Kerr modes with pair creation on a triangle

The a are boson annihilation operators, with no limit on the numbers n = a†a. Enclose the lowest eigenvalue E₀ of
  (a) H = −2a₁†a₁ − 2a₂†a₂ + a₁†²a₁² + a₂†²a₂² + 3a₃†²a₃² − (4a₁ + 4a₂ + 12a₃ + 4a₁a₂ + 4a₁a₃ + 4a₂a₃ + h.c.)
  (b) H = −2a₁†a₁ − 2a₂†a₂ − 2a₃†a₃ + 3a₁†²a₁² + 3a₂†²a₂² + 3a₃†²a₃² − (12a₁ + 12a₂ + 12a₃ + 6a₁a₂ + 6a₁a₃ + 6a₂a₃ + h.c.)
  (c) H = a₁†a₁ + a₂†a₂ + a₃†a₃ + a₁†²a₁² + a₂†²a₂² + a₃†²a₃² − (12a₁ + 12a₂ + 12a₃ + 2a₁a₂ + 2a₁a₃ + 2a₂a₃ + h.c.)
  (d) H = 4a₁†a₁ + 4a₂†a₂ + 4a₃†a₃ + a₁†²a₁² + a₂†²a₂² + a₃†²a₃² − (12a₁ + 12a₂ + 12a₃ + 2a₁a₂ + 2a₁a₃ + 2a₂a₃ + h.c.)

Bounds are rounded outwards (lower ones down, upper ones up). Percentages come from the rounded numbers as printed.

(a) With |A|² = A†A, put each term that changes the n's into a square:
  4|a₁ − a₂†|² = 4 + 4a₁†a₁ + 4a₂†a₂ − (4a₁a₂ + h.c.)
  (1/3)|3a₁ − 4a₃†|² = 16/3 + 3a₁†a₁ + (16/3)a₃†a₃ − (4a₁a₃ + h.c.)
  (1/3)|3a₂ − 4a₃†|² = 16/3 + 3a₂†a₂ + (16/3)a₃†a₃ − (4a₂a₃ + h.c.)
  (2/5)|−5 + 2a₁|² = 10 + (8/5)a₁†a₁ − (4a₁ + h.c.)
  (2/5)|−5 + 2a₂|² = 10 + (8/5)a₂†a₂ − (4a₂ + h.c.)
  (4/5)|−5 + 3a₃|² = 20 + (36/5)a₃†a₃ − (12a₃ + h.c.)
Since a†²a² = n(n − 1), what is left is −164/3 and a function of each whole number n:
  n₁(n₁ − 1) − (53/5)n₁ ≥ −168/5, at n₁ = 6
  n₂(n₂ − 1) − (53/5)n₂ ≥ −168/5, at n₂ = 6
  3n₃(n₃ − 1) − (268/15)n₃ ≥ −178/5, at n₃ = 3
The squares are nonnegative, so adding all this gives E₀ ≥ −2362/15 ≥ −157.4667.

For an upper bound, take coherent states with α = (2.4, 2.4, 1.8), which replace each a and a† by its α. Then ⟨H⟩ = −2·5.76 − 2·5.76 + 33.1776 + 33.1776 + 3·10.4976 − 8·2.4 − 8·2.4 − 24·1.8 − 8·5.76 − 8·4.32 − 8·4.32 = −121.992.

Hence −157.4667 ≤ E₀ ≤ −121.992, a gap of 29% of the trial energy's depth below the vacuum (at 0).

(b) Take
  6|a₁ − a₂†|² = 6 + 6a₁†a₁ + 6a₂†a₂ − (6a₁a₂ + h.c.)
  6|a₁ − a₃†|² = 6 + 6a₁†a₁ + 6a₃†a₃ − (6a₁a₃ + h.c.)
  6|a₂ − a₃†|² = 6 + 6a₂†a₂ + 6a₃†a₃ − (6a₂a₃ + h.c.)
  6|−2 + a₁|² = 24 + 6a₁†a₁ − (12a₁ + h.c.)
  6|−2 + a₂|² = 24 + 6a₂†a₂ − (12a₂ + h.c.)
  6|−2 + a₃|² = 24 + 6a₃†a₃ − (12a₃ + h.c.)
What is left is −90 and
  3n₁(n₁ − 1) − 20n₁ ≥ −44, at n₁ = 4
  3n₂(n₂ − 1) − 20n₂ ≥ −44, at n₂ = 4
  3n₃(n₃ − 1) − 20n₃ ≥ −44, at n₃ = 4
So E₀ ≥ −222.

For an upper bound, take coherent states with α = (1.8, 1.8, 1.8). Then ⟨H⟩ = −2·3.24 − 2·3.24 − 2·3.24 + 3·10.4976 + 3·10.4976 + 3·10.4976 − 24·1.8 − 24·1.8 − 24·1.8 − 12·3.24 − 12·3.24 − 12·3.24 = −171.2016.

Hence −222 ≤ E₀ ≤ −171.2016, a gap of 30% of the trial energy's depth below the vacuum (at 0).

(c) Take
  2|a₁ − a₂†|² = 2 + 2a₁†a₁ + 2a₂†a₂ − (2a₁a₂ + h.c.)
  2|a₁ − a₃†|² = 2 + 2a₁†a₁ + 2a₃†a₃ − (2a₁a₃ + h.c.)
  2|a₂ − a₃†|² = 2 + 2a₂†a₂ + 2a₃†a₃ − (2a₂a₃ + h.c.)
  6|−2 + a₁|² = 24 + 6a₁†a₁ − (12a₁ + h.c.)
  6|−2 + a₂|² = 24 + 6a₂†a₂ − (12a₂ + h.c.)
  6|−2 + a₃|² = 24 + 6a₃†a₃ − (12a₃ + h.c.)
What is left is −78 and
  n₁(n₁ − 1) − 9n₁ ≥ −25, at n₁ = 5
  n₂(n₂ − 1) − 9n₂ ≥ −25, at n₂ = 5
  n₃(n₃ − 1) − 9n₃ ≥ −25, at n₃ = 5
So E₀ ≥ −153.

For an upper bound, take coherent states with α = (2, 2, 2). Then ⟨H⟩ = 4 + 4 + 4 + 16 + 16 + 16 − 24·2 − 24·2 − 24·2 − 4·4 − 4·4 − 4·4 = −132.

Hence −153 ≤ E₀ ≤ −132, a gap of 16% of the trial energy's depth below the vacuum (at 0).

(d) Take
  2|a₁ − a₂†|² = 2 + 2a₁†a₁ + 2a₂†a₂ − (2a₁a₂ + h.c.)
  2|a₁ − a₃†|² = 2 + 2a₁†a₁ + 2a₃†a₃ − (2a₁a₃ + h.c.)
  2|a₂ − a₃†|² = 2 + 2a₂†a₂ + 2a₃†a₃ − (2a₂a₃ + h.c.)
  6|−2 + a₁|² = 24 + 6a₁†a₁ − (12a₁ + h.c.)
  6|−2 + a₂|² = 24 + 6a₂†a₂ − (12a₂ + h.c.)
  6|−2 + a₃|² = 24 + 6a₃†a₃ − (12a₃ + h.c.)
What is left is −78 and
  n₁(n₁ − 1) − 6n₁ ≥ −12, at n₁ = 3
  n₂(n₂ − 1) − 6n₂ ≥ −12, at n₂ = 3
  n₃(n₃ − 1) − 6n₃ ≥ −12, at n₃ = 3
So E₀ ≥ −114.

For an upper bound, take coherent states with α = (1.8, 1.8, 1.8). Then ⟨H⟩ = 4·3.24 + 4·3.24 + 4·3.24 + 10.4976 + 10.4976 + 10.4976 − 24·1.8 − 24·1.8 − 24·1.8 − 4·3.24 − 4·3.24 − 4·3.24 = −98.1072.

Hence −114 ≤ E₀ ≤ −98.1072, a gap of 16% of the trial energy's depth below the vacuum (at 0).